Raising a lower bound with dressed operators: one C=C bond and one lone pair of thioketene with its C1–C2–S angle at 140°

Thioketene (C₂H₂S, SMILES C=C=S, with its heavy atoms numbered from the left), with its C1–C2–S angle set to 140°. Bond lengths in Å: C1–C2 1.29. We keep 6 electrons in 5 localized RHF/6-31G orbitals, and freeze the other 24. Filled in the mean field: 1 = σ(C1–C2), 2 = π(C1–C2), 3 = p(S). Empty: 4 = π*(C1–C2), 5 = σ*(C1–C2).

Let a_p and b_p remove an up and a down electron from orbital p, and E_pq = a_p†a_q + b_p†b_q. Then H = Σ h_pq E_pq + ½ Σ (pq|rs) (E_pq E_rs − δ_qr E_ps) is defined by these rounded integrals, with h_pq = h_qp and (pq|rs) = (qp|rs) = (rs|pq). Any others are set to zero. That can drop small repulsion integrals, apart from their mean field, which we add to h. With that and the rounding, this H is only a model of the active space. Energies are in millihartree.
h11 = −3227, h22 = −2369, h33 = −1822, h44 = −2061, h55 = −1828, h15 = 69, h23 = −117, h24 = 125, h34 = 168
(11|11) = 760, (11|22) = 526, (11|33) = 250, (11|44) = 510, (11|55) = 689, (22|22) = 467, (22|33) = 244, (22|44) = 461, (22|55) = 513, (33|33) = 448, (33|44) = 275, (33|55) = 248, (44|44) = 479, (44|55) = 516, (55|55) = 680
(12|12) = 70, (14|14) = 27, (15|15) = 142, (23|23) = 12, (24|24) = 135, (25|25) = 30, (34|34) = 36, (35|35) = 2, (45|45) = 42
(11|15) = −17, (11|23) = 4, (11|24) = −20, (11|34) = −71, (22|23) = 2, (22|34) = −63, (33|15) = −26, (33|23) = 17, (33|24) = −48, (33|34) = 56, (44|15) = −14, (44|23) = 7, (44|24) = −18, (44|34) = −57, (55|15) = 6, (55|34) = −73
(12|14) = −10, (12|35) = −10, (12|45) = 50, (13|14) = −6, (13|25) = −6, (14|25) = 27, (14|45) = −8, (15|23) = −27, (15|24) = 106, (15|34) = −4, (23|24) = −37, (24|34) = −7, (35|45) = −9

E₀ is the lowest energy of this finite-basis H for 6 electrons with total spin 0. ⟨H⟩ is linear in the moments γ_pq = ⟨E_pq⟩ and Γ(pq|rs) = ⟨E_pq E_rs⟩ − δ_qr γ_ps, the spin-free one- and two-electron reduced density matrices (RDMs). As H is real, we can take the state to be real, with γ_pq = γ_qp and Γ(pq|rs) = Γ(rs|pq) = Γ(qp|sr). Minimizing ⟨H⟩ over all values of the moments that meet a chosen set of necessary conditions is a semidefinite program, and gives a lower bound (the variational 2-RDM method, or bootstrap).

Our operators are the excitations E_pq, the triplet excitations M_pq = √6 b_p†a_q, the singlet pairs S_pq = b_q a_p + b_p a_q, the triplet pairs T_pq = √6 a_q a_p, the hole pairs S† and T†, and c_p = √2 a_p and c†. The square roots only clear fractions. Averaging a state over all directions of its spin leaves γ and Γ unchanged, so we always do so, for trial states too. Then γ and Γ determine the averages of our operators' products, through ⟨a_p†a_q⟩ = γ_pq/2, ⟨a_p†b_r†b_s a_q⟩ = [2Γ(pq|rs) + Γ(ps|rq)]/6 and ⟨a_p†a_r†a_s a_q⟩ = [Γ(pq|rs) − Γ(ps|rq)]/6, and the same with a and b exchanged.

The N-representability conditions that we impose are:
- Sum rules, two for the number of electrons and one for the total spin: Σ γ_pp = 6, Σ_r Γ(pq|rr) = 5γ_pq and Σ_r Γ(pr|rq) = −γ_pq.
- The square O†O has ⟨O†O⟩ ≥ 0 for every real combination O of the operators in a chosen basis, so that their moment matrix ⟨A†B⟩ is positive semidefinite. It has a block for each type of operator, and the constant 1 counts as type E. Complete blocks give the P (S, T), Q (S†, T†) and G (E, M) conditions.

For a cubic operator O, the three-body terms cancel in the anticommutator {O†, O} = O†O + OO†, which we take as its square. So ⟨{O†, O}⟩ ≥ 0 is one more condition on the same moments (Erdahl). Cubic operators in the basis get blocks of their own, with entries ⟨{A†, B}⟩. The blocks Ec and Ma hold the products E_pq c_r (spin 1/2) and M_pq a_r (spin 3/2), and if complete they give the T2 condition. Sc and Ta hold S_pq c_r (spin 1/2) and T_pq a_r (spin 3/2), and give T1. Not all are independent, as S_pq c_r + S_qr c_p + S_rp c_q = 0.

This H is small enough to diagonalize, so we do that first. To make a trial state, we take the main kets of the exact lowest state, and optimize and round their amplitudes. This trial state, which we don't normalize, gives an upper bound. In its kets, pq creates the singlet pair a_p†b_q† + a_q†b_p†, and pp creates a_p†b_p†.
ψ = 1000|11 22 33⟩ − 170|11 33 44⟩ − 48|22 33 55⟩ − 30|11 22 44⟩ − 27|11 23 44⟩ − 27|15 24 33⟩ + 23|12 33 45⟩ − 14|11 33 55⟩ + 14|33 44 55⟩ + 12|11 22 34⟩ − 12|22 33 44⟩ − 10|11 24 33⟩ + 3|15 22 33⟩ − 2|13 22 45⟩ − 2|15 23 44⟩ − 2|15 33 44⟩ + 2|22 44 55⟩ + 2|23 44 55⟩ + |15 22 34⟩
Its energy is U ≈ −9293.047, and its correlation energy, counted from its first ket, is 48. The orbitals hold 1.99, 1.93, 2.00, 0.07 and 0.01 electrons. By the gap we mean U minus the lower bound, and by a gain or loss a rise or fall of the lower bound. We also use E₀ to judge our progress and decide when to stop.

We start with every linear and quadratic operator in the basis. The bound is then −9294.081.

The solver's cost grows with the size of the moment matrix, so here we add dressed operators: fixed combinations of up to 5 terms, each of which takes only one row. To find candidates, we take the matrix that each cubic block would have if it were complete, as 1 − θ times its value at the minimizer plus θ times its value in ψ. We search it for small submatrices with a negative eigenvalue, and round the lowest eigenvectors of the most promising. There are three ways to use each: imposing only its own square, adding it to the basis as one operator, so that it can mix with the others in its block, and adding each of its terms separately. Each way includes the one before. At each step we try each candidate as one operator, and keep the one that gains most. Afterwards we compare the three ways for the winner and a random sample of the others. Choices are made before rounding, and ties or very near ties are broken arbitrarily. Gains, losses and computed bounds follow from the rounded gaps, so a very small gain or loss shows as zero. Moments, matrix entries, weights and other diagnostics are each rounded from unrounded values, so they can disagree in the last digits, or show as zero when small. Numbers are computed in floating point unless they are called proved. Proved bounds are rounded outwards, and the windows between them come from the printed numbers, as do percentages. By the minimizer we mean the optimal moments, taken near their analytic centre if they aren't unique.

The dual solution is a certificate: it writes ⟨H⟩ as the bound plus nonnegative terms, such as weighted squares. A term's slack is its value in ψ, so the slacks add up to the gap and show where the bound, or ψ, falls short. In a tight certificate, an operator's square can therefore have a large weight only if the operator nearly annihilates ψ. A certificate's split into squares isn't unique, so squares that we quote in different places can come from different splits. If a square averages to −v at the minimizer, forcing it up to zero should raise the bound by about kv²/2, where k is its stiffness. A new operator often gains more than that, since it allows other squares too. One extra solve gives the stiffness of every square: 1/k = gᵀ(∇²Φ)⁻¹g, where g is the gradient of that average with respect to the independent moments, and Φ = −μ Σ log det is the interior-point solver's barrier, summed over the blocks and scalar inequalities, at the central path's point with μ = gap/200.

Step 1. The gap is 1.034. We try 12 candidates, and show 4.
Slack in each block or other part of the certificate, leaving out any that rounds to zero: E 0.79, M 0.07, S 0.01, S† 0.03, T† 0.13.
The minimizer has Γ(14|41) = −0.071 (−0.068 in ψ; coefficient 27 in ⟨H⟩, counting every term with this moment). For A = E14c2, B = E12c2 and C = E54c2,
⟨{A†, A}⟩ = 2γ11 − Γ(11|22) + 2Γ(14|41) + Γ(22|44) = −0.0034
⟨{A†, B}⟩ = Γ(12|41) + Γ(22|24) = −0.005, ⟨{B†, B}⟩ = γ11 − Γ(11|22) + Γ(22|22) = 0.06
⟨{A†, C}⟩ = 2γ15 + 2Γ(14|45) − Γ(15|22) = 0.000, ⟨{B†, C}⟩ = Γ(12|45) = −0.03, ⟨{C†, C}⟩ = 2γ55 + Γ(22|44) − Γ(22|55) + 2Γ(45|54) = 0.03
So O = A + 0.1B + 0.1C has ⟨{O†, O}⟩ = −0.0041, against 0.0015 in ψ.
θ | O | ⟨{O†, O}⟩ | in ψ | k | kv²/2 | gain from its square | as one operator | as separate terms
0 | E14c2 + 0.1 E12c2 + 0.1 E54c2 | −0.0041 | 0.0015 | 7000 | 0.059 | 0.060 | 0.060 | 0.062
0.7 | E41c5 + 0.1 E51c4 + 0.1 E54c1 + 0.01 E14c5 | −0.0032 | 0.00028 | 14000 | 0.072 | 0.106 | 0.106 | 0.126
0 | M44a5 − 0.7 M11a5 + 0.4 M41a4 + 0.4 M42a5 − 0.05 M24a5 | −0.014 | 0.0018 | 820 | 0.080 | 0.064 | 0.064 | 0.089
0 | M41a5 + 0.3 M42a4 | −0.0014 | 0.00052 | 33000 | 0.032 | 0.055 | 0.055 | 0.061
We keep E41c5 + 0.1 E51c4 + 0.1 E54c1 + 0.01 E14c5. To see why E41c5 and E14c5 go together, note that (E41c5)†|22 33 44⟩ = (E14c5)†|11 22 33⟩. These kets have amplitudes −12 and 1000 in ψ, so they cancel in the adjoint of E41c5 + 0.012 E14c5. Its square averages to 0.00084 in ψ, against 0.0014 for E41c5 alone.

Step 2. The gap is 0.928. We try 13 candidates, and show 5.
The minimizer has γ44 = 0.0711 (0.0684 in ψ) and γ55 = 0.0130 (0.0125 in ψ). For A = S25c4 and B = S55c1,
⟨{A†, A}⟩ = 4 − 2γ22 − 2γ44 − 2γ55 + Γ(22|44) + 2Γ(22|55) + 2Γ(25|52) + Γ(44|55) = −0.0007
⟨{A†, B}⟩ = 2Γ(14|52) = −0.0026, ⟨{B†, B}⟩ = 8 − 4γ11 − 8γ55 + 4Γ(11|55) + 4Γ(55|55) = 0.0006
So O = A + 0.8B has ⟨{O†, O}⟩ = −0.0045, against 0.0014 in ψ.
θ | O | ⟨{O†, O}⟩ | in ψ | k | kv²/2 | gain from its square | as one operator | as separate terms
0 | E25c1 − 0.2 E21c5 − 0.1 E54c5 − 0.1 E55c4 + 0.01 E52c1 | −0.0016 | 0.0010 | 32000 | 0.041 | 0.071 | 0.089 | 0.114
0 | E25c1 + 0.02 E52c1 | −0.00083 | 0.00080 | 31000 | 0.011 | 0.018 | 0.022 | 0.027
0.7 | E25c1 − 0.1 E21c5 − 0.1 E54c5 + 0.05 E15c2 + 0.01 E52c1 | −0.0016 | 0.00023 | 40000 | 0.051 | 0.085 | 0.095 | 0.124
0 | M41a5 − 0.5 M52a5 − 0.4 M11a2 − 0.1 M51a4 + 0.02 M14a5 | −0.0069 | 0.00040 | 3700 | 0.088 | 0.116 | 0.116 | 0.244
0 | S25c4 + 0.8 S55c1 | −0.0045 | 0.0014 | 6700 | 0.068 | 0.081 | 0.081 | 0.097
We keep M41a5 − 0.5 M52a5 − 0.4 M11a2 − 0.1 M51a4 + 0.02 M14a5. Note that (M52a5)†|15 24 33⟩ = −(M14a5)†|11 22 33⟩ and (M52a5)†|12 33 45⟩ = (M14a5)†|11 22 33⟩. In ψ, |15 24 33⟩, |12 33 45⟩ and |11 22 33⟩ have amplitudes −27, 23 and 1000, so they cancel in the adjoint of M52a5 − 0.05 M14a5. Its square averages to 0.014 in ψ, against 0.029 for M52a5 alone.

Step 3. The gap is 0.812. We try 15 candidates, and show 5.
The minimizer has Γ(14|41) = −0.0705 (−0.0677 in ψ; coefficient 27 in ⟨H⟩) and γ44 = 0.0708 (0.0684 in ψ). For A = S14c5 and B = S15c4,
⟨{A†, A}⟩ = 4 − 2γ11 − 2γ44 − 2γ55 + 2Γ(11|44) + Γ(11|55) + 2Γ(14|41) + Γ(44|55) = −0.0010
⟨{A†, B}⟩ = −2 + γ11 + γ44 + γ55 − Γ(11|44) − Γ(11|55) − Γ(14|41) − Γ(15|51) + Γ(45|54) = −0.0028, ⟨{B†, B}⟩ = 4 − 2γ11 − 2γ44 − 2γ55 + Γ(11|44) + 2Γ(11|55) + 2Γ(15|51) + Γ(44|55) = 0.02
So O = A + 0.1B has ⟨{O†, O}⟩ = −0.0014, against 0.00009 in ψ.
θ | O | ⟨{O†, O}⟩ | in ψ | k | kv²/2 | gain from its square | as one operator | as separate terms
0.7 | M11a5 − 0.8 M44a5 − 0.06 M42a5 | −0.0048 | 0.00049 | 13000 | 0.15 | 0.155 | 0.155 | 0.156
0 | S25c4 + 0.7 S11c5 − 0.5 S24c5 + 0.2 S44c1 − 0.1 S22c5 | −0.0052 | 0.0034 | 1300 | 0.018 | 0.017 | 0.017 | 0.028
0 | S25c4 + 0.6 S11c5 − 0.1 S22c5 | −0.0026 | 0.00041 | 5700 | 0.019 | 0.019 | 0.019 | 0.024
0.7 | S25c4 + 0.5 S11c5 − 0.27 S22c5 − 0.1 S12c4 − 0.03 S44c5 | −0.0035 | 0.00015 | 5100 | 0.031 | 0.029 | 0.029 | 0.036
0 | S14c5 + 0.1 S15c4 | −0.0014 | 0.00009 | 110000 | 0.11 | 0.094 | 0.094 | 0.095
We keep M11a5 − 0.8 M44a5 − 0.06 M42a5.

Step 4. The gap is 0.657. We try 13 candidates, and show 5.
Slack by part: E 0.45, M 0.02, S 0.02, S† 0.07, T† 0.04, Ma 0.06.
Terms with most slack, taking at most one from each block: the square of E15 + 0.84 E24 + 0.22 E42 − 0.12 E32 + … with weight 223 has 0.24.
The minimizer has Γ(25|52) = −0.0123 (−0.0117 in ψ; coefficient 30 in ⟨H⟩). For A = E25c1, B = E21c5 and C = E52c1,
⟨{A†, A}⟩ = 2γ22 − Γ(11|22) + Γ(11|55) + 2Γ(25|52) = 0.00024
⟨{A†, B}⟩ = −γ22 − Γ(12|21) + Γ(15|51) − Γ(25|52) = 0.0017, ⟨{B†, B}⟩ = 2γ22 + Γ(11|55) + 2Γ(12|21) − Γ(22|55) = 0.020
⟨{A†, C}⟩ = 2Γ(25|25) = −0.045, ⟨{B†, C}⟩ = −Γ(25|25) = 0.02, ⟨{C†, C}⟩ = 2γ55 + Γ(11|22) − Γ(11|55) + 2Γ(25|52) = 3.84
So O = A − 0.1B + 0.01C has ⟨{O†, O}⟩ = −0.00046, against 0.00079 in ψ.
θ | O | ⟨{O†, O}⟩ | in ψ | k | kv²/2 | gain from its square | as one operator | as separate terms
0 | E25c1 − 0.1 E21c5 + 0.01 E52c1 | −0.00046 | 0.00079 | 59000 | 0.006 | 0.007 | 0.008 | 0.010
0 | M41a5 + 0.4 M42a4 | −0.0011 | 0.00032 | 57000 | 0.034 | 0.030 | 0.070 | 0.075
0.7 | M51a5 − 0.9 M21a2 + 0.14 M21a3 + 0.05 M21a4 | −0.0025 | 0.00018 | 7000 | 0.022 | 0.038 | 0.042 | 0.053
0 | S11c5 + 0.8 S25c4 − 0.1 S22c5 | −0.0023 | 0.00074 | 6100 | 0.016 | 0.017 | 0.017 | 0.023
0.7 | S11c5 + 0.6 S25c4 − 0.28 S22c5 − 0.03 S44c5 | −0.0022 | 0.00011 | 9900 | 0.024 | 0.024 | 0.024 | 0.061
We keep M41a5 + 0.4 M42a4. Since M41a5 takes an electron from the nearly empty σ*(C1–C2), and its adjoint puts an electron into the nearly full σ(C1–C2), both nearly annihilate ψ, and its square averages to only 0.0020 there.

Step 5. The gap is 0.587. We try 12 candidates, and show 6.
The minimizer has γ44 = 0.0702 (0.0684 in ψ) and Γ(23|42) = −0.029 (−0.021 in ψ; coefficient −74 in ⟨H⟩). For A = S25c4, B = S35c2, C = S13c4 and D = S22c5,
⟨{A†, A}⟩ = 4 − 2γ22 − 2γ44 − 2γ55 + Γ(22|44) + 2Γ(22|55) + 2Γ(25|52) + Γ(44|55) = −0.0005
⟨{A†, B}⟩ = γ34 + Γ(23|42) − Γ(34|55) − Γ(35|54) = 0.0008, ⟨{B†, B}⟩ = 4 − 2γ22 − 2γ33 − 2γ55 + Γ(22|33) + Γ(22|55) + 2Γ(33|55) + 2Γ(35|53) = 0.018
⟨{A†, C}⟩ = 2Γ(12|35) + 2Γ(15|32) = 0.0063, ⟨{B†, C}⟩ = Γ(15|42) = 0.033, ⟨{C†, C}⟩ = 4 − 2γ11 − 2γ33 − 2γ44 + 2Γ(11|33) + Γ(11|44) + 2Γ(13|31) + Γ(33|44) = 0.13
⟨{A†, D}⟩ = 2γ24 − 2Γ(22|24) + 2Γ(25|54) = 0.008, ⟨{B†, D}⟩ = 2γ23 − 2Γ(22|23) − 2Γ(23|55) − 2Γ(25|53) = 0.017, ⟨{C†, D}⟩ = 0, ⟨{D†, D}⟩ = 8 − 8γ22 − 4γ55 + 4Γ(22|22) + 4Γ(22|55) = 0.25
So O = A + 0.2B − 0.1C − 0.04D has ⟨{O†, O}⟩ = −0.0013, against 0.00057 in ψ.
θ | O | ⟨{O†, O}⟩ | in ψ | k | kv²/2 | gain from its square | as one operator | as separate terms
0 | E25c1 − 0.1 E21c5 − 0.1 E54c5 + 0.05 E15c2 + 0.01 E52c1 | −0.00038 | 0.00023 | 91000 | 0.007 | 0.012 | 0.014 | 0.020
0 | M51a5 − 0.9 M21a2 + 0.1 M21a3 + 0.1 M21a4 | −0.0029 | 0.00094 | 5600 | 0.024 | 0.028 | 0.036 | 0.057
0 | M51a5 − 0.9 M21a2 + 0.1 M21a3 | −0.0027 | 0.00089 | 6200 | 0.023 | 0.027 | 0.031 | 0.042
0 | M51a5 − 0.8 M21a2 + 0.1 M21a3 | −0.0026 | 0.00060 | 7500 | 0.025 | 0.029 | 0.031 | 0.042
0.7 | S25c1 + 0.6 S14c5 − 0.1 S12c5 | −0.0012 | 0.00006 | 15000 | 0.011 | 0.011 | 0.011 | 0.012
0 | S25c4 + 0.2 S35c2 − 0.1 S13c4 − 0.04 S22c5 | −0.0013 | 0.00057 | 23000 | 0.019 | 0.021 | 0.021 | 0.023
We keep M51a5 − 0.9 M21a2 + 0.1 M21a3 + 0.1 M21a4.

Step 6. The gap is 0.551. We try 8 candidates, and show 5.
The minimizer has Γ(22|55) = 0.0172 (0.0162 in ψ). For A = M21a5, B = M22a4 and C = M23a4,
⟨{A†, A}⟩ = 3γ22 − 2Γ(11|22) + Γ(11|55) − Γ(12|21) − Γ(15|51) − 2Γ(22|55) − Γ(25|52) = 0.00166
⟨{A†, B}⟩ = Γ(12|54) − Γ(14|52) = −0.00381, ⟨{B†, B}⟩ = 3γ22 − 3Γ(22|22) − Γ(22|44) − 2Γ(24|42) = 0.0105
⟨{A†, C}⟩ = Γ(13|54) − Γ(14|53) = 0.0003, ⟨{B†, C}⟩ = −3Γ(22|23) + Γ(23|44) − Γ(24|43) = 0.0272, ⟨{C†, C}⟩ = 3γ22 − 2Γ(22|33) − 2Γ(22|44) − Γ(23|32) − Γ(24|42) + Γ(33|44) − Γ(34|43) = 0.176
So O = A + 0.6B − 0.1C has ⟨{O†, O}⟩ = −0.00070, against 0.000092 in ψ.
θ | O | ⟨{O†, O}⟩ | in ψ | k | kv²/2 | gain from its square | as one operator | as separate terms
0 | M44a5 − 0.57 M21a4 + 0.2 M23a5 + 0.1 M42a5 + 0.07 M41a2 | −0.00071 | 0.00095 | 28000 | 0.007 | 0.008 | 0.017 | 0.035
0.7 | M51a5 − 0.9 M21a2 + 0.14 M21a3 − 0.1 M33a5 + 0.01 M41a2 | −0.0012 | 0.00013 | 40000 | 0.029 | 0.020 | 0.027 | 0.042
0 | M21a5 + 0.6 M22a4 − 0.1 M23a4 | −0.00070 | 0.000092 | 110000 | 0.027 | 0.028 | 0.039 | 0.050
0 | S45c1 + 0.2 S55c2 − 0.026 S11c2 | −0.00059 | 0.00030 | 130000 | 0.023 | 0.024 | 0.024 | 0.025
0 | S55c1 − 0.7 S25c4 + 0.4 S45c2 − 0.2 S35c2 + 0.1 S13c4 | −0.0016 | 0.00062 | 24000 | 0.031 | 0.026 | 0.026 | 0.029
We keep M21a5 + 0.6 M22a4 − 0.1 M23a4. Since M21a5 takes an electron from the nearly empty σ*(C1–C2), and its adjoint puts an electron into the nearly full σ(C1–C2), both nearly annihilate ψ, and its square averages to only 0.0020 there.

Step 7. The gap is 0.512. We try 7 candidates, and show 5.
The minimizer has γ44 = 0.0694 (0.0684 in ψ) and Γ(45|54) = 0.0018 (0.0026 in ψ; coefficient 42 in ⟨H⟩). For A = S45c1, B = S55c2, C = S13c5 and D = S11c2,
⟨{A†, A}⟩ = 4 − 2γ11 − 2γ44 − 2γ55 + Γ(11|44) + Γ(11|55) + 2Γ(44|55) + 2Γ(45|54) = 0.01918
⟨{A†, B}⟩ = 2Γ(12|45) = −0.0615, ⟨{B†, B}⟩ = 8 − 4γ22 − 8γ55 + 4Γ(22|55) + 4Γ(55|55) = 0.250
⟨{A†, C}⟩ = γ34 − Γ(11|34) − Γ(13|41) − Γ(34|55) − Γ(35|54) = −0.0001, ⟨{B†, C}⟩ = −2Γ(12|35) − 2Γ(15|32) = −0.005, ⟨{C†, C}⟩ = 4 − 2γ11 − 2γ33 − 2γ55 + 2Γ(11|33) + Γ(11|55) + 2Γ(13|31) + Γ(33|55) = 0.008
⟨{A†, D}⟩ = −2Γ(14|25) − 2Γ(15|24) = 0.2773, ⟨{B†, D}⟩ = 4Γ(15|15) = −0.399, ⟨{C†, D}⟩ = 2Γ(13|25) = −0.001, ⟨{D†, D}⟩ = 8 − 8γ11 − 4γ22 + 4Γ(11|11) + 4Γ(11|22) = 7.69
So O = A + 0.2B + 0.1C − 0.025D has ⟨{O†, O}⟩ = −0.00062, against 0.00035 in ψ.
θ | O | ⟨{O†, O}⟩ | in ψ | k | kv²/2 | gain from its square | as one operator | as separate terms
0 | M44a5 − 0.6 M21a4 + 0.24 M23a5 + 0.1 M42a5 + 0.07 M41a2 | −0.00064 | 0.0011 | 32000 | 0.007 | 0.007 | 0.015 | 0.047
0 | M51a5 − 0.8 M21a2 + 0.1 M21a3 + 0.04 M32a5 | −0.00088 | 0.00075 | 28000 | 0.011 | 0.011 | 0.027 | 0.036
0 | S55c1 + 0.5 S24c1 − 0.12 S22c5 − 0.12 S44c1 − 0.1 S34c1 | −0.00057 | 0.0025 | 2800 | <0.001 | 0.000 | 0.000 | 0.001
0 | S45c1 + 0.2 S55c2 + 0.1 S13c5 − 0.025 S11c2 | −0.00062 | 0.00035 | 77000 | 0.015 | 0.016 | 0.016 | 0.018
0 | S45c1 + 0.2 S13c5 − 0.2 S35c1 + 0.2 S55c2 − 0.03 S11c2 | −0.00078 | 0.00054 | 36000 | 0.011 | 0.009 | 0.009 | 0.021
We keep M51a5 − 0.8 M21a2 + 0.1 M21a3 + 0.04 M32a5.

Step 8. The gap is 0.485. We try 8 candidates, and show 5.
Terms with most slack: the square of E15 + 0.77 E24 + 0.2 E42 − 0.19 E32 + … with weight 224 has 0.19.
θ | O | ⟨{O†, O}⟩ | in ψ | k | kv²/2 | gain from its square | as one operator | as separate terms
0 | M21a4 + 0.94 M22a5 − 0.12 M41a2 − 0.1 M32a5 + 0.03 M41a3 | −0.0015 | 0.0013 | 10000 | 0.011 | 0.009 | 0.044 | 0.076
0 | M41a4 + M42a5 + 0.9 M44a5 + 0.8 M12a4 − 0.1 M24a5 | −0.0036 | 0.0034 | 820 | 0.005 | 0.006 | 0.014 | 0.020
0 | M21a5 − 0.4 M41a5 − 0.3 M11a4 − 0.2 M31a5 − 0.05 M51a4 | −0.00027 | 0.00022 | 55000 | 0.002 | 0.002 | 0.011 | 0.024
0 | S55c1 − 0.5 S24c5 − 0.4 S22c5 + 0.4 S24c1 − 0.05 S44c5 | −0.0014 | 0.0014 | 4100 | 0.004 | 0.004 | 0.004 | 0.006
0.7 | S55c1 − 0.3 S24c5 + 0.08 S24c1 − 0.04 S22c5 + 0.003 S22c1 | −0.00037 | 0.000053 | 52000 | 0.004 | 0.005 | 0.005 | 0.006
We keep M21a4 + 0.94 M22a5 − 0.12 M41a2 − 0.1 M32a5 + 0.03 M41a3. Note that M21a4|11 33 44⟩ = −M41a2|11 22 33⟩. These kets have amplitudes −170 and 1000 in ψ, so they cancel in M21a4 − 0.17 M41a2. Its square averages to 0.016 in ψ, against 0.18 for M21a4 alone.

Step 9. The gap is 0.441. We try 7 candidates, and show 4.
The minimizer has Γ(12|41) = 0.028 (0.016 in ψ; coefficient −20 in ⟨H⟩). For A = M21a5, B = M11a4, C = M42a4 and D = M12a5,
⟨{A†, A}⟩ = 3γ22 − 2Γ(11|22) + Γ(11|55) − Γ(12|21) − Γ(15|51) − 2Γ(22|55) − Γ(25|52) = 0.00207
⟨{A†, B}⟩ = −2Γ(12|54) − Γ(14|52) = 0.00761, ⟨{B†, B}⟩ = 3γ11 − 3Γ(11|11) − Γ(11|44) − 2Γ(14|41) = 0.02874
⟨{A†, C}⟩ = 0, ⟨{B†, C}⟩ = −Γ(11|24) − 2Γ(12|41) = −0.0010, ⟨{C†, C}⟩ = 3γ44 − Γ(22|44) − 2Γ(24|42) − 3Γ(44|44) = 0.007
⟨{A†, D}⟩ = −3Γ(12|12) = −0.01436, ⟨{B†, D}⟩ = Γ(12|45) − Γ(15|42) = −0.0642, ⟨{C†, D}⟩ = −2Γ(14|45) − Γ(15|44) = −0.0027, ⟨{D†, D}⟩ = 3γ11 − 2Γ(11|22) − 2Γ(11|55) − Γ(12|21) − Γ(15|51) + Γ(22|55) − Γ(25|52) = 0.189
So O = A − 0.4B − 0.1C − 0.06D has ⟨{O†, O}⟩ = −0.00014, against 0.00014 in ψ.
θ | O | ⟨{O†, O}⟩ | in ψ | k | kv²/2 | gain from its square | as one operator | as separate terms
0 | M44a5 − 0.58 M21a4 + 0.12 M42a5 + 0.07 M41a2 − 0.02 M41a3 | −0.00058 | 0.0012 | 32000 | 0.005 | 0.005 | 0.037 | 0.074
0 | M44a5 − 0.56 M21a4 + 0.2 M23a5 + 0.14 M42a5 + 0.07 M41a2 | −0.00048 | 0.0015 | 28000 | 0.003 | 0.003 | 0.033 | 0.082
0 | M21a5 − 0.4 M11a4 − 0.1 M42a4 − 0.06 M12a5 | −0.00014 | 0.00014 | 210000 | 0.002 | 0.003 | 0.012 | 0.022
0 | S55c1 + 0.4 S24c1 − 0.14 S44c1 − 0.1 S22c5 − 0.1 S34c1 | −0.00063 | 0.0020 | 4200 | 0.001 | 0.001 | 0.001 | 0.001
We keep M44a5 − 0.58 M21a4 + 0.12 M42a5 + 0.07 M41a2 − 0.02 M41a3.

Step 10. The gap is 0.404. We try 7 candidates, and show 5.
Slack by part: E 0.193, M 0.013, S 0.029, S† 0.092, T† 0.002, Ma 0.075.
The minimizer has Γ(11|24) = −0.046 (−0.031 in ψ; coefficient −40 in ⟨H⟩) and γ44 = 0.0696 (0.0684 in ψ). For A = S45c1, B = S55c2, C = S12c5 and D = S11c2,
⟨{A†, A}⟩ = 4 − 2γ11 − 2γ44 − 2γ55 + Γ(11|44) + Γ(11|55) + 2Γ(44|55) + 2Γ(45|54) = 0.01996
⟨{A†, B}⟩ = 2Γ(12|45) = −0.06189, ⟨{B†, B}⟩ = 8 − 4γ22 − 8γ55 + 4Γ(22|55) + 4Γ(55|55) = 0.2514
⟨{A†, C}⟩ = γ24 − Γ(11|24) − Γ(12|41) − Γ(24|55) − Γ(25|54) = 0.00008, ⟨{B†, C}⟩ = 2γ15 − 2Γ(12|25) − 2Γ(15|22) − 2Γ(15|55) = 0.0058, ⟨{C†, C}⟩ = 4 − 2γ11 − 2γ22 − 2γ55 + 2Γ(11|22) + Γ(11|55) + 2Γ(12|21) + Γ(22|55) = 0.020
⟨{A†, D}⟩ = −2Γ(14|25) − 2Γ(15|24) = 0.2817, ⟨{B†, D}⟩ = 4Γ(15|15) = −0.398, ⟨{C†, D}⟩ = 2γ15 − 2Γ(11|15) + 2Γ(12|25) = −0.020, ⟨{D†, D}⟩ = 8 − 8γ11 − 4γ22 + 4Γ(11|11) + 4Γ(11|22) = 7.69
So O = A + 0.2B − 0.1C − 0.026D has ⟨{O†, O}⟩ = −0.00020, against 0.00024 in ψ.
θ | O | ⟨{O†, O}⟩ | in ψ | k | kv²/2 | gain from its square | as one operator | as separate terms
0 | M21a5 − 0.5 M54a5 | −0.00033 | 0.000071 | 140000 | 0.008 | 0.009 | 0.017 | 0.021
0 | M21a5 − 0.3 M11a4 | −0.00024 | 0.00010 | 300000 | 0.009 | 0.010 | 0.014 | 0.022
0 | M11a5 − 0.7 M44a5 + 0.3 M31a2 + 0.07 M21a3 − 0.06 M42a5 | −0.00067 | 0.00042 | 78000 | 0.018 | 0.016 | 0.037 | 0.058
0 | S45c1 + 0.2 S55c2 − 0.1 S12c5 − 0.026 S11c2 | −0.00020 | 0.00024 | 220000 | 0.004 | 0.007 | 0.007 | 0.008
0 | S55c1 − 0.4 S24c5 − 0.03 S22c5 | −0.00043 | 0.00014 | 73000 | 0.007 | 0.010 | 0.010 | 0.013
We keep M11a5 − 0.7 M44a5 + 0.3 M31a2 + 0.07 M21a3 − 0.06 M42a5.

Step 11. The gap is 0.367. We try 9 candidates, and show 6.
The minimizer has γ44 = 0.0692 (0.0684 in ψ) and γ55 = 0.01280 (0.01248 in ψ). For A = S45c1, B = S55c2, C = S11c2 and D = S55c4,
⟨{A†, A}⟩ = 4 − 2γ11 − 2γ44 − 2γ55 + Γ(11|44) + Γ(11|55) + 2Γ(44|55) + 2Γ(45|54) = 0.02000
⟨{A†, B}⟩ = 2Γ(12|45) = −0.06180, ⟨{B†, B}⟩ = 8 − 4γ22 − 8γ55 + 4Γ(22|55) + 4Γ(55|55) = 0.2501
⟨{A†, C}⟩ = −2Γ(14|25) − 2Γ(15|24) = 0.2816, ⟨{B†, C}⟩ = 4Γ(15|15) = −0.399, ⟨{C†, C}⟩ = 8 − 8γ11 − 4γ22 + 4Γ(11|11) + 4Γ(11|22) = 7.69
⟨{A†, D}⟩ = 2γ15 + 2Γ(14|45) − 2Γ(15|55) = 0.017, ⟨{B†, D}⟩ = −4γ24 + 4Γ(24|55) = 0.080, ⟨{C†, D}⟩ = 0, ⟨{D†, D}⟩ = 8 − 4γ44 − 8γ55 + 4Γ(44|55) + 4Γ(55|55) = 7.68
So O = A + 0.2B − 0.026C − 0.004D has ⟨{O†, O}⟩ = −0.00015, against 0.00021 in ψ.
θ | O | ⟨{O†, O}⟩ | in ψ | k | kv²/2 | gain from its square | as one operator | as separate terms
0 | M32a3 + 0.3 M33a4 + 0.1 M32a4 + 0.06 M22a3 | −0.000021 | 0.000047 | 200000 | <0.001 | 0.000 | 0.001 | 0.008
0 | M51a5 − 0.9 M21a2 + 0.2 M22a5 + 0.15 M21a3 + 0.1 M21a4 | −0.00045 | 0.00038 | 47000 | 0.005 | 0.004 | 0.013 | 0.023
0 | M21a5 − M41a5 − 0.5 M54a5 + 0.3 M52a5 | −0.00081 | 0.000081 | 11000 | 0.004 | 0.003 | 0.006 | 0.013
0 | M21a5 − 0.3 M11a4 + 0.04 M13a5 | −0.00014 | 0.000080 | 390000 | 0.004 | 0.004 | 0.009 | 0.015
0 | S45c1 + 0.2 S55c2 − 0.026 S11c2 − 0.004 S55c4 + 0.003 S11c3 | −0.00024 | 0.00016 | 230000 | 0.007 | 0.008 | 0.008 | 0.010
0 | S45c1 + 0.2 S55c2 − 0.026 S11c2 − 0.004 S55c4 | −0.00015 | 0.00021 | 280000 | 0.003 | 0.005 | 0.005 | 0.006
We keep M51a5 − 0.9 M21a2 + 0.2 M22a5 + 0.15 M21a3 + 0.1 M21a4.

Step 12. The gap is 0.354. We try 8 candidates, and show 6.
Terms with most slack: the square of E15 + 0.31 E24 + 0.13 E42 − 0.08 + … with weight 583 has 0.13; the square of S12† + 0.07 S45† − 0.06 S13† + 0.05 S35† + … with weight 208 has 0.037.
θ | O | ⟨{O†, O}⟩ | in ψ | k | kv²/2 | gain from its square | as one operator | as separate terms
0 | M21a5 − 0.3 M11a4 | −0.00012 | 0.00010 | 330000 | 0.002 | 0.003 | 0.006 | 0.010
0 | M32a3 + 0.3 M33a4 + 0.1 M32a4 + 0.06 M22a3 | −0.000027 | 0.000047 | 190000 | <0.001 | 0.001 | 0.002 | 0.009
0 | M21a5 − 0.3 M11a4 − 0.1 M31a5 | −0.00017 | 0.000074 | 320000 | 0.005 | 0.006 | 0.010 | 0.015
0 | M32a3 + 0.1 M22a3 − 0.1 M33a4 + 0.08 M32a4 + 0.012 M42a3 | −0.000035 | 0.000070 | 220000 | <0.001 | 0.001 | 0.005 | 0.013
0 | M21a5 − 0.3 M11a4 − 0.02 M12a5 | −0.00017 | 0.000043 | 410000 | 0.006 | 0.008 | 0.012 | 0.014
0 | M21a5 − 0.9 M41a5 − 0.5 M54a5 + 0.3 M52a5 | −0.00054 | 0.00012 | 13000 | 0.002 | 0.002 | 0.006 | 0.011
We keep M21a5 − 0.3 M11a4 − 0.02 M12a5.

Step 13. The gap is 0.342. We try 7 candidates, and show 4.
θ | O | ⟨{O†, O}⟩ | in ψ | k | kv²/2 | gain from its square | as one operator | as separate terms
0 | S45c1 + 0.2 S55c2 − 0.026 S11c2 − 0.004 S55c4 + 0.003 S11c3 | −0.00026 | 0.00016 | 190000 | 0.006 | 0.006 | 0.006 | 0.006
0 | S45c1 + 0.2 S55c2 − 0.026 S11c2 − 0.004 S55c4 | −0.00017 | 0.00021 | 230000 | 0.003 | 0.003 | 0.003 | 0.004
0 | S11c5 − 0.35 S22c5 − 0.05 S44c5 | −0.00036 | 0.00011 | 120000 | 0.008 | 0.008 | 0.008 | 0.011
0 | S11c5 + 0.4 S25c4 − 0.35 S22c5 − 0.046 S44c5 | −0.00055 | 0.000078 | 33000 | 0.005 | 0.004 | 0.004 | 0.012
We keep S11c5 − 0.35 S22c5 − 0.05 S44c5. Note that (S22c5)†|11 33 44⟩ = (S44c5)†|11 22 33⟩. These kets have amplitudes −170 and 1000 in ψ, so they cancel in the adjoint of S22c5 + 0.17 S44c5. Its square averages to 0.016 in ψ, against 0.24 for S22c5 alone.

Step 14. The gap is 0.334. We try 7 candidates, and show 6.
θ | O | ⟨{O†, O}⟩ | in ψ | k | kv²/2 | gain from its square | as one operator | as separate terms
0 | M42a4 − 0.4 M31a5 − 0.4 M32a4 − 0.13 M51a4 + 0.016 M14a5 | −0.00020 | 0.00043 | 26000 | 0.001 | 0.000 | 0.007 | 0.013
0 | M21a5 − 0.28 M11a4 − 0.1 M31a5 | −0.000066 | 0.000038 | 710000 | 0.002 | 0.001 | 0.003 | 0.005
0 | S45c1 + 0.2 S55c2 − 0.026 S11c2 − 0.004 S55c4 + 0.003 S11c3 | −0.00027 | 0.00016 | 180000 | 0.007 | 0.007 | 0.007 | 0.008
0 | S45c1 + 0.2 S55c2 − 0.026 S11c2 − 0.004 S55c4 | −0.00018 | 0.00021 | 210000 | 0.003 | 0.004 | 0.004 | 0.005
0 | S55c1 + 0.4 S45c2 + 0.13 S23c5 − 0.04 S34c1 + 0.03 S13c4 | −0.00019 | 0.00024 | 59000 | 0.001 | 0.001 | 0.002 | 0.005
0 | S55c1 + 0.4 S45c2 + 0.1 S23c5 − 0.04 S34c1 | −0.00015 | 0.00019 | 80000 | 0.001 | 0.001 | 0.002 | 0.004
We keep S45c1 + 0.2 S55c2 − 0.026 S11c2 − 0.004 S55c4 + 0.003 S11c3. Note that S45c1|12 33 45⟩ = S11c2|11 22 33⟩ and S45c1|15 24 33⟩ = −0.5 S11c2|11 22 33⟩. In ψ, |12 33 45⟩, |15 24 33⟩ and |11 22 33⟩ have amplitudes 23, −27 and 1000, so they cancel in S45c1 − 0.036 S11c2. Its square averages to 0.010 in ψ, against 0.021 for S45c1 alone.

Step 15. The gap is 0.327. We try 4 candidates.
θ | O | ⟨{O†, O}⟩ | in ψ | k | kv²/2 | gain from its square | as one operator | as separate terms
0 | M41a5 − 0.3 M52a5 | −0.00013 | 0.000076 | 400000 | 0.003 | 0.004 | 0.009 | 0.010
0 | S44c2 − 0.35 S15c4 + 0.1 S34c2 + 0.03 S33c2 + 0.026 S22c3 | −0.00036 | 0.00012 | 86000 | 0.006 | 0.006 | 0.006 | 0.010
0 | S55c1 + 0.5 S25c4 + 0.4 S11c5 − 0.4 S24c5 − 0.08 S22c5 | −0.00054 | 0.00027 | 16000 | 0.002 | 0.003 | 0.003 | 0.009
0 | S55c1 − 0.4 S24c5 − 0.02 S22c5 | −0.00022 | 0.00012 | 89000 | 0.002 | 0.003 | 0.003 | 0.006
We keep M41a5 − 0.3 M52a5.

Step 16. The gap is 0.318. We try 5 candidates, and show 4.
θ | O | ⟨{O†, O}⟩ | in ψ | k | kv²/2 | gain from its square | as one operator | as separate terms
0 | M11a5 + 0.47 M22a5 + 0.08 M21a2 − 0.07 M32a5 − 0.04 M42a5 | −0.000075 | 0.000062 | 610000 | 0.002 | 0.003 | 0.009 | 0.026
0 | S55c1 − 0.8 S45c3 − 0.3 S24c5 − 0.06 S12c3 − 0.05 S22c5 | −0.00048 | 0.00037 | 19000 | 0.002 | 0.003 | 0.003 | 0.005
0 | S44c2 + 0.4 S45c1 − 0.07 S24c3 + 0.03 S33c2 + 0.026 S22c3 | −0.00017 | 0.00013 | 110000 | 0.002 | 0.002 | 0.003 | 0.006
0 | S55c1 + 0.6 S25c4 + 0.4 S11c5 − 0.3 S24c5 − 0.08 S22c5 | −0.00037 | 0.00014 | 18000 | 0.001 | 0.002 | 0.002 | 0.005
We keep M11a5 + 0.47 M22a5 + 0.08 M21a2 − 0.07 M32a5 − 0.04 M42a5.

Step 17. The gap is 0.309. We try 7 candidates, and show 5.
θ | O | ⟨{O†, O}⟩ | in ψ | k | kv²/2 | gain from its square | as one operator | as separate terms
0 | M12a4 + 0.6 M44a5 − 0.4 M21a2 + 0.1 M42a5 + 0.06 M21a3 | −0.00036 | 0.00050 | 16000 | 0.001 | 0.001 | 0.004 | 0.026
0 | M12a4 + 0.9 M51a5 − 0.7 M21a2 + 0.6 M44a5 + 0.1 M21a3 | −0.00070 | 0.00056 | 4500 | 0.001 | 0.001 | 0.004 | 0.026
0 | S25c4 + 0.9 S55c1 − 0.3 S24c5 + 0.008 S44c5 | −0.00013 | 0.00014 | 20000 | <0.001 | 0.000 | 0.002 | 0.005
0 | S11c5 − 0.3 S22c5 − 0.04 S44c5 | −0.000064 | 0.000027 | 780000 | 0.002 | 0.002 | 0.003 | 0.003
0 | S11c5 + 0.9 S25c4 − 0.32 S22c5 − 0.04 S44c5 | −0.00066 | 0.00015 | 7200 | 0.002 | 0.002 | 0.002 | 0.006
We keep M12a4 + 0.9 M51a5 − 0.7 M21a2 + 0.6 M44a5 + 0.1 M21a3.

Step 18. The gap is 0.305. We try 6 candidates, and show 4.
θ | O | ⟨{O†, O}⟩ | in ψ | k | kv²/2 | gain from its square | as one operator | as separate terms
0 | M51a5 − 0.33 M42a5 − 0.3 M21a2 − 0.26 M31a2 + 0.04 M24a5 | −0.000088 | 0.00016 | 190000 | 0.001 | 0.001 | 0.008 | 0.026
0 | S25c4 − 0.03 S13c4 + 0.016 S44c1 + 0.005 S44c5 + 0.002 S13c2 | −0.000034 | 0.000094 | 220000 | <0.001 | 0.001 | 0.002 | 0.006
0 | S45c3 − 0.7 S55c1 + 0.2 S24c5 + 0.074 S12c3 + 0.05 S22c5 | −0.00034 | 0.00050 | 19000 | 0.001 | 0.002 | 0.002 | 0.004
0 | S45c3 − 0.2 S55c1 + 0.074 S12c3 + 0.03 S22c5 | −0.000090 | 0.00050 | 120000 | <0.001 | 0.001 | 0.002 | 0.003
We keep M51a5 − 0.33 M42a5 − 0.3 M21a2 − 0.26 M31a2 + 0.04 M24a5.

With 18 dressed operators, the bound is −9293.344 and the gap is 0.297. We stop here to keep the program small. The operators' squares alone would leave a gap of 0.432, and their separate terms (37 operators) would leave 0.267.
For comparison, a greedy search with up to 18 plain operators, which also adds many operators at once and prunes them, picks these, with the gap after each: E41c5 → 0.981; E51c4, E52c5 and E55c2 → 0.806; M11a4, M11a5, M21a2, M21a3, M21a4, M21a5, M41a2, M41a3, M42a5, M44a5 and M51a5 → 0.427; M22a5 → 0.386; M12a4 → 0.359; M31a2 → 0.326.

Completing every cubic block would leave a gap of 0.025.

The sum-of-squares certificate for the conditions that we chose, rounded to rational numbers and verified in exact arithmetic, proves E₀ ≥ −9293.345. These are some of its main squares:
weight | operator | slack
612 | E15 + 0.27 E24 + 0.12 E42 − 0.11 + … | 0.123
345 | S12† + 0.07 S45† + 0.04 S13† + 0.03 S35† + … | 0.058
135 | S11† + 0.53 S22† + 0.1 S44† + 0.06 S55† + … | 0.010
100 | S55 + 0.09 S44 + 0.05 S11 + 0.03 S22 + … | 0.015
33 | M15 + 0.2 M22 + 0.2 M11 + 0.17 M44 + … | 0.007
25 | S22† + 0.53 S34† + 0.18 S44† + 0.08 S24† + … | 0.005

With the trial state, we have proved −9293.345 ≤ E₀ ≤ −9293.047, a window of 0.298, or 0.62% of ψ's correlation energy. Our earlier diagonalization gave E₀ ≈ −9293.067, so the lower bound is off by 0.278 and the upper by 0.020.